Local energies of the spin-(½, 1) XYZ chain with single-ion anisotropy

Each cell n ∈ ℤ has spins aₙ and bₙ of lengths ½ and 1 (ħ = 1), and

H = Σₙ [aˣₙbˣₙ + bˣₙaˣₙ₊₁ + 0.5 (aʸₙbʸₙ + bʸₙaʸₙ₊₁) + 0.8 (aᶻₙbᶻₙ + bᶻₙaᶻₙ₊₁) + (bᶻₙ)²].

Bound the ground-state energy per cell, e, by Barta's inequality with Jastrow functions.

Bounds are rounded outwards (lower ones down, upper ones and ⟨H⟩ up), but values after ≈ are rounded to the nearest. Gaps come from the printed bounds.

Turning every aₙ by π about z leaves no positive off-diagonal element. The ground state is then nonnegative, so for any ψ > 0, e is an average of the local energy Hψ/ψ per cell over configurations, and at least its minimum. For spins of length s and z component m, put ψ = φ Π √binomial(2s, s + m). A step from m to m ± 1 then contributes s ∓ m in place of a square root. A pattern lists the sites in the order a₁, b₁, a₂, … and repeats. In patterns, +, 0 and − are m = 1, 0 and −1.

For φ = 1 the local energy is 1.3 on ↑+, −1 on ↑0, −1.3 on ↑−, 0.15 on ↑+↑0 and −1.15 on ↑0↑−, and a search of all patterns finds nothing lower than −1.3.

For φ = Πₙ u^((bᶻₙ)²), lowering aᶻₙ and lowering bᶻₙ multiplies φ by u^(−2bᶻₙ + 1); lowering aᶻₙ and raising bᶻₙ, by u^(2bᶻₙ + 1); lowering bᶻₙ and lowering aᶻₙ₊₁, by u^(−2bᶻₙ + 1); lowering bᶻₙ and raising aᶻₙ₊₁, by u^(−2bᶻₙ + 1) (with the values before the move).

pattern | local energy | at u = 9/8
↑+ | 1.8 − 0.5u⁻¹ | 1.3556
↑0 | −u | −1.1250
↑− | 0.2 − 1.5u⁻¹ | −1.1333
↑+↑0 | 0.9 − 0.25u⁻¹ − 0.5u | 0.1153
↑0↑− | 0.1 − 0.75u⁻¹ − 0.5u | −1.1292

Each piece of the local energy depends on at most two consecutive spins, so a configuration is a path through overlapping words, and the lowest is a cycle. The table shows a few, including the lowest from a search of them all, the pattern ↑−, so e ≥ −17/15 ≈ −1.1333.

For φ = Πₙ u^(2 (aᶻₙbᶻₙ + bᶻₙaᶻₙ₊₁)) v^((bᶻₙ)²), lowering aᶻₙ and lowering bᶻₙ multiplies φ by u^(−2bᶻₙ₋₁ − 2bᶻₙ − 2aᶻₙ₊₁ + 1) v^(−2bᶻₙ + 1); lowering aᶻₙ and raising bᶻₙ, by u^(−2bᶻₙ₋₁ − 2bᶻₙ + 2aᶻₙ₊₁ − 1) v^(2bᶻₙ + 1); lowering bᶻₙ and lowering aᶻₙ₊₁, by u^(−2aᶻₙ − 2bᶻₙ − 2bᶻₙ₊₁ + 1) v^(−2bᶻₙ + 1); lowering bᶻₙ and raising aᶻₙ₊₁, by u^(−2aᶻₙ + 2bᶻₙ + 2bᶻₙ₊₁ − 1) v^(−2bᶻₙ + 1).

pattern | local energy | at u = 13/16, v = 9/13
↑+ | 1.8 − 0.5u⁻⁴v⁻¹ | 0.1428
↑0 | −v | −0.6923
↑− | 0.2 − 1.5u⁴v⁻¹ | −0.7442
↑+↑0 | 0.9 − 0.25u⁻²v⁻¹ − 0.5u⁻²v | −0.1714
↑+↓− | 1 − 0.75u⁻²v⁻¹ − 0.25u²v⁻¹ | −0.8794
↑0↓0 | −0.75u⁻²v − 0.25u²v | −0.9008
↑0↓+↓0↑− | 0.1 − 0.375v − 0.75u²v⁻¹ − 0.125u⁴v | −0.9125

With words of four spins, the search finds no cycle below the pattern ↑0↓+↓0↑−, so e ≥ −0.9125.

A matrix-product state of bond dimension 32 gives e ≤ −0.766. Each row below optimizes one factor for every product of z components of its type and of even degree. Distances count places in the order above. The factors printed above were simplified, so a row of the same type can do better. A gap is the distance to −0.766 as a fraction of that bound's depth below the infinite-temperature energy of 2/3.

products | factors | e ≥ | gap | some lowest patterns | ⟨H⟩ in ψ | time
one site | 1 | −1.129 | 25% | ↑−, ↓0 | −0.432 | 0.01 s
pairs, distance ≤ 1 | 3 | −0.905 | 9.7% | ↑+↓−, ↑0↓0, ↑−↓+ | −0.740 | 0.01 s
pairs, distance ≤ 2 | 5 | −0.853 | 6.1% | ↑+, ↑+↓−, ↑0↓0 | −0.754 | 0.02 s
pairs, distance ≤ 3 | 7 | −0.843 | 5.4% | ↑+, ↓−, ↑+↓− | −0.747 | 0.04 s
pairs, distance ≤ 4 | 9 | −0.834 | 4.7% | ↑+, ↓−, ↑0↓0 | −0.753 | 0.3 s
degree ≤ 4, distance ≤ 2 | 9 | −0.839 | 5.1% | ↑+, ↓−, ↑+↓− | −0.7592 | 0.06 s
degree ≤ 4, distance ≤ 3 | 19 | −0.801 | 2.4% | ↑+↑0, ↑0↓0, ↑−↓− | −0.7642 | 0.3 s

So local energies and that state give −0.801 ≤ e ≤ −0.766. The lower bound comes from the optimized factors of the row “degree ≤ 4, distance ≤ 3”, by a separate certificate that is not printed. For comparison, locally translation-invariant density matrices on six spins give e ≥ −0.779 (0.5 s), a gap of 0.013, which is 2.7 times narrower than the 0.035 of local energies. Altogether, with those density matrices, −0.779 ≤ e ≤ −0.766.